Magnetization steps of spins 1/2 on a 12-site fragment of the body-centred cubic lattice

All 12 sites have spin s = 1/2. H = Σ J Sᵢ·Sⱼ over 16 bonds:
J = 1 on 1–2, 1–3, 2–4, 2–5, 2–6, 3–5, 3–6, 3–8, 5–10, 7–10, 7–11, 8–10, 8–11, 9–11, 10–12, 11–12
Bound the lowest energy E(S) of each total spin. With M the total Sᶻ, which M are provably the ground state's in H − hM?

Bounds on E(S) are rounded outwards (lower ones down, upper ones up), and the largest ε is rounded up. Gaps, steps and percentages come from the printed numbers.

The polarized state has E(6) = 16×0.25 = 4. A magnon Σ uᵢS⁻ᵢ lowers this by ε if εuᵢ = Σⱼ J sⱼ(uᵢ − uⱼ). Here Σⱼ J sⱼ is 1 on {1,6,7,12}, 2 on {2,3,10,11}, 0.5 on {4,9} and 1.5 on {5,8}, which leads to ε(ε − 1)²(ε⁴ − 7ε³ + (65/4)ε² − (57/4)ε + 15/4)(ε⁵ − 7ε⁴ + (69/4)ε³ − (71/4)ε² + 7ε − 3/4) = 0. The largest ε is the top root of ε⁴ − 7ε³ + (65/4)ε² − (57/4)ε + 15/4, just under 3.1945. Magnons are bosons whose hard cores and SᶻSᶻ repulsion (J > 0) only raise the energy, so E(6 − k) ≥ 4 − 3.1945k, and ε is the saturation field.

For S = 3, split H − 2.5M into solvable pieces, whose minima add up to a lower bound. S(A) sums the spins on the sites A, and a ⊗ b → c gives the sizes of two spins and of their sum. M′ is a piece's own M:
  0.5 S₃·S₈ − 0.5M′ is least at 1/2 ⊗ 1/2 → 0: 0.5×(−0.75) − 0.5×0 = −0.375; likewise S₅·S₁₀
  0.5 S₂·S(4,5) − 0.75M′ is least at 1/2 ⊗ 1 → 1/2: 0.5×(−1) − 0.75×(1/2) = −0.875; likewise S₁₁·S(8,9)
  0.5 S₂·S(1,4,6) − M′ is least at 1/2 ⊗ 3/2 → 1: 0.5×(−1.25) − 1×1 = −1.625; likewise S₁₁·S(7,9,12)
  0.5 S₃·S(1,6) − 0.75M′ is least at 1/2 ⊗ 1 → 1/2: 0.5×(−1) − 0.75×(1/2) = −0.875; likewise S₁₀·S(7,12)
  0.5 S(2,3)·S(1,5,6) − 0.75M′ is least at 1 ⊗ 3/2 → 1/2: 0.5×(−2.5) − 0.75×(1/2) = −1.625; likewise S(10,11)·S(7,8,12)
  0.5 S(3,10)·S(5,8) − 0.5M′ is least at 1 ⊗ 1 → 0: 0.5×(−2) − 0.5×0 = −1
Bonds in several pieces get their full J: 2×0.5 = 1 on 1–2, 1–3, 2–4, 2–5, 3–5, 3–8 (and bonds equivalent by symmetry). The pieces' fields total 1 + 2×0.75 = 2.5 on 1, 2, 6, 7, 11, 12; 2×0.75 + 2×0.5 = 2.5 on 3, 5, 8, 10; 1 + 0.75 = 1.75 on 4, 9. The field missing on single spins costs at most 2×0.75×(1/2) = 0.75. The sum is −2×0.375 − 2×0.875 − 2×1.625 − 2×0.875 − 2×1.625 − 1 − 0.75 = −12.5, so at M = S, E(S) ≥ −12.5 + 2.5S.

A moment bound minimizes ⟨H⟩ requiring only ⟨O†O⟩ ≥ 0 for spin polynomials O of a given degree (at degree 3, scalars and vectors on connected sites), and that S² acts as S(S+1) in the moments used. From degree 2 it also uses two facts about a sector's lowest state: ⟨[H, Sᵢ·Sⱼ×Sₖ]⟩ = 0, and ⟨[O, [H, O]]⟩ ≥ 0 for O = Σ c Sᵢ·Sⱼ. At S = 3 the sizes are 26 (<0.1 s), 430 (0.6 s) and 1039 (2 s) moments. Certified bounds on E(S), with the pieces retuned for each S:
S | multiplets | magnons ≥ | pieces ≥ | degree 1 ≥ | degree 2 ≥ | degree 3 ≥ | trial ≤
5 | 11 | 0.805 | 0.666 | −7.748 | 0.805 | 0.805 | 0.806
4 | 54 | −2.389 | −2.500 | −10.132 | −1.992 | −1.952 | −1.947
3 | 154 | −5.584 | −5.000 | −12.001 | −4.217 | −4.134 | −4.119
2 | 275 | −8.778 | −6.000 | −11.498 | −5.847 | −5.835 | −5.832
1 | 297 | −11.973 | −6.000 | −10.915 | −5.641 | −5.611 | −5.600
0 | 132 | −15.167 | −6.000 | −9.977 | −5.370 | −5.341 | −5.338

Relative to the spectrum's width, about 4 + 5.832 = 9.832, the worst gaps to the trial energies are 100% for magnons (at S = 0), 9.0% for pieces (at S = 3), 87% for degree 1 (at S = 5), 1.0% for degree 2 (at S = 3) and 0.15% for degree 3 (at S = 3).

M = S is lowest wherever its trial energy − hS is below the lower bound − hS′ of every other spin S′. That proves these steps below saturation:
  M = 2 between h = 0 and −4.134 + 5.832 = 1.698
  M = 3 between h = −4.119 + 5.835 = 1.716 and −1.952 + 4.119 = 2.167
  M = 4 between h = −1.947 + 4.134 = 2.187 and 0.805 + 1.947 = 2.752
  M = 5 between h = 0.806 + 1.952 = 2.758 and 4 − 0.806 = 3.194
The widest of these, at 1/3 of the full M, spans 53% of the saturation field. With the upper and lower bounds swapped, the same test shows that S = 0 and 1 are never lowest at any h ≥ 0. The graph is bipartite, so Lieb–Mattis gives S = 2 at h = 0 without any numerics.